Counting the bound states of the well (e^(−r) + 8e^(−10r))/r

In the continuum in three dimensions, H = −∇² + V(r) (ħ = 1, mass ½), with V(r) = −250(e^(−r) + 8e^(−10r))/r. For E = 0, −7000 and −30000, limit the number N(ℓ) of levels below E with angular momentum ℓ, and the total Σ(2ℓ + 1)N(ℓ).

Limits and their constants are rounded outwards to the digits shown (lower ones down, upper ones up), before being turned into whole counts. The tables' limits and the percentages come from the printed numbers.

In t = ln r, N(ℓ) counts the levels of −d²/dt² − q below −λ², where λ = ℓ + ½ and q = r²(E − V). At E = 0, q = 250r(1 + 8e^(−9r))e^(−r), which peaks at r ≈ 0.14. As q ≤ 99.5 ≤ 10.5², only ℓ ≤ 9 can count (Hardy). Each nodal interval needs its own share of ∫q₊^p dt, where q₊ = max(q, 0) (Bargmann for p = 1, otherwise Glaser–Martin–Grosse–Thirring):
∫q₊ dt = 450, times 1/2, gives N ≤ 225.0/λ
∫q₊² dt = 4100625/121 ≈ 33889, times 3/16, gives N ≤ 6355/λ³
∫q₊⁴ dt ≈ 2.4571×10⁸, times 945/8192, gives N ≤ 28350000/λ⁷
∫√q₊ dt ≈ 60.589, times 2/π, gives N ≤ 38.58, as V is monotonic (Calogero–Cohn)
Solvable wells in t, with y ∝ r^b, give both limits. Pöschl and Teller's c + Ay/(1 + y)² has ⌈(√(A + b²/4) − 2√(λ² − c))/b − ½⌉ levels. A negative count means none. Interval arithmetic proves:
(a) Aimed at ℓ = 6, y = √(r/0.2) allows q ≥ −94 + 720y/(1 + y)², so N ≥ ⌈53.167 − 4√(λ² + 94)⌉.
(b) Aimed at ℓ = 0, y = (r/0.17)^(3/4) allows q ≥ −23.65 + 440y/(1 + y)², so N ≥ ⌈27.472 − 8√(λ² + 23.65)/3⌉.
(c) Aimed at ℓ = 6, y = r/0.3 allows q ≤ 6.33 + 560y/(1 + y)², so N ≤ ⌈23.170 − 2√(λ² − 6.33)⌉ for λ² > 6.33.
(d) Aimed at ℓ = 0, y = r/0.28 allows q ≤ 640y/(1 + y)², so N ≤ ⌈24.804 − 2λ⌉.
The table has the three integral limits that depend on λ, which are to be rounded down, and the lettered ones, which are to be rounded up. Then come the range that all the limits prove, Calogero and Cohn's included, and the true N from a validated node count.
ℓ | p=1 | p=2 | p=4 | (a) | (b) | (c) | (d) | proved | N
0 | 450 | 50900 | 3630000000 | 14.33 | 14.43 | none | 23.81 | 15–24 | 19
1 | 150 | 1890 | 1660000 | 13.92 | 13.90 | none | 21.81 | 14–22 | 17
2 | 90.0 | 407 | 46500 | 13.11 | 12.89 | none | 19.81 | 14–20 | 16
3 | 64.3 | 149 | 4410 | 11.93 | 11.49 | 18.31 | 17.81 | 12–18 | 15
4 | 50.0 | 69.8 | 759 | 10.41 | 9.80 | 15.71 | 15.81 | 11–16 | 13
5 | 40.91 | 38.2 | 187 | 8.58 | 7.89 | 13.39 | 13.81 | 9–14 | 11
6 | 34.7 | 23.2 | 57.9 | 6.47 | 5.82 | 11.19 | 11.81 | 7–12 | 9
7 | 30.0 | 15.1 | 21.3 | 4.13 | 3.63 | 9.04 | 9.81 | 5–10 | 7
8 | 26.5 | 10.4 | 8.85 | 1.59 | 1.35 | 6.94 | 7.81 | 2–7 | 5
9 | 23.7 | 7.42 | 4.06 | −1.13 | −0.99 | 4.85 | 5.81 | 0–4 | 1
The total, 819, is bracketed by 15 + 42 + 70 + 84 + 99 + 99 + 91 + 75 + 34 = 609 and 24 + 66 + 100 + 126 + 144 + 154 + 156 + 150 + 119 + 76 = 1115. For ℓ ≤ 9, Bargmann alone allows 4459, and all the integrals 2104. Numerically, as λ rises from ½, N drops at λ ≈ 0.713, 1.480, 2.199, 2.879, 3.525, 4.142, 4.731, 5.294, 5.833, 6.347, 6.836, 7.300, 7.736, 8.137, 8.519, 8.799, 9.161, 9.293 and 9.697. These have Σλ ≈ 112.621 and Σλ³ ≈ 6354.3, which are 50% and 99.99% of their Lieb–Thirring limits, 225.0 and 6355.

At E = −7000, q = 250r(−28r + e^(−r) + 8e^(−10r)), which peaks at r ≈ 0.054 and vanishes at 0.119. As q ≤ 55.32 ≤ 7.5², only ℓ ≤ 6 can count. The integrals are about 117.641, 4390.6, 9286200 and 24.4735, so N ≤ 58.83/λ, 823.3/λ³, 1072000/λ⁷ and 15.59.
Morse's c + A(2y − y²) has ⌈(√A − √(λ² − c))/|b| − ½⌉ levels.
(a) Aimed at ℓ = 0, y = r/0.054 allows q ≥ 55(2y − y²), so N ≥ ⌈6.916 − λ⌉.
(b) Aimed at ℓ = 4, y = (r/0.054)^(3/4) allows q ≤ 0.32 + 55(2y − y²), so N ≤ ⌈9.389 − 4√(λ² − 0.32)/3⌉ for λ² > 0.32.
(c) Aimed at ℓ = 0, y = (r/0.039)^(5/4) allows q ≤ 0.15 + 236y/(1 + y)², so N ≤ ⌈11.800 − 8√(λ² − 0.15)/5⌉.
ℓ | p=1 | p=2 | p=4 | (a) | (b) | (c) | proved | N
0 | 117.7 | 6590 | 138000000 | 6.41 | none | 11.30 | 7–12 | 7
1 | 39.3 | 244 | 62800 | 5.41 | 7.54 | 9.49 | 6–8 | 6
2 | 23.6 | 52.7 | 1760 | 4.41 | 6.15 | 7.85 | 5–7 | 5
3 | 16.9 | 19.3 | 167 | 3.41 | 4.79 | 6.24 | 4–5 | 4
4 | 13.1 | 9.04 | 28.7 | 2.41 | 3.44 | 4.63 | 3–4 | 3
5 | 10.7 | 4.95 | 7.05 | 1.41 | 2.10 | 3.03 | 2–3 | 2
6 | 9.06 | 2.998 | 2.19 | 0.41 | 0.76 | 1.42 | 1 | 1
The total, 140, is bracketed by 7 + 18 + 25 + 28 + 27 + 22 + 13 = 140 and 12 + 24 + 35 + 35 + 36 + 33 + 13 = 188.

At E = −30000, q = 250r(−120r + e^(−r) + 8e^(−10r)), which peaks at r ≈ 0.024 and vanishes at 0.0488. As q ≤ 26.34 ≤ 5.5², only ℓ ≤ 4 can count. The integrals are about 53.415, 940.44, 448100 and 16.293, so N ≤ 26.71/λ, 176.4/λ³, 51700/λ⁷ and 10.38.
(a) Aimed at ℓ = 0, y = r/0.024 allows q ≥ 26(2y − y²), so N ≥ ⌈4.599 − λ⌉.
(b) Aimed at ℓ = 3, y = r/0.028 allows q ≤ 4.76 + 23(2y − y²), so N ≤ ⌈4.296 − √(λ² − 4.76)⌉ for λ² > 4.76.
(c) Aimed at ℓ = 0, y = r/0.036 allows q ≤ 0.24 + 38(2y − y²), so N ≤ ⌈5.665 − √(λ² − 0.24)⌉.
ℓ | p=1 | p=2 | p=4 | (a) | (b) | (c) | proved | N
0 | 53.5 | 1420 | 6620000 | 4.09 | none | 5.57 | 5–6 | 5
1 | 17.9 | 52.3 | 3030 | 3.09 | none | 4.25 | 4–5 | 4
2 | 10.7 | 11.3 | 84.8 | 2.09 | 3.08 | 3.22 | 3–4 | 3
3 | 7.64 | 4.12 | 8.04 | 1.09 | 1.56 | 2.20 | 2 | 2
4 | 5.94 | 1.94 | 1.39 | 0.09 | 0.37 | 1.20 | 1 | 1
The total, 55, is bracketed by 5 + 12 + 15 + 14 + 9 = 55 and 6 + 15 + 20 + 14 + 9 = 64.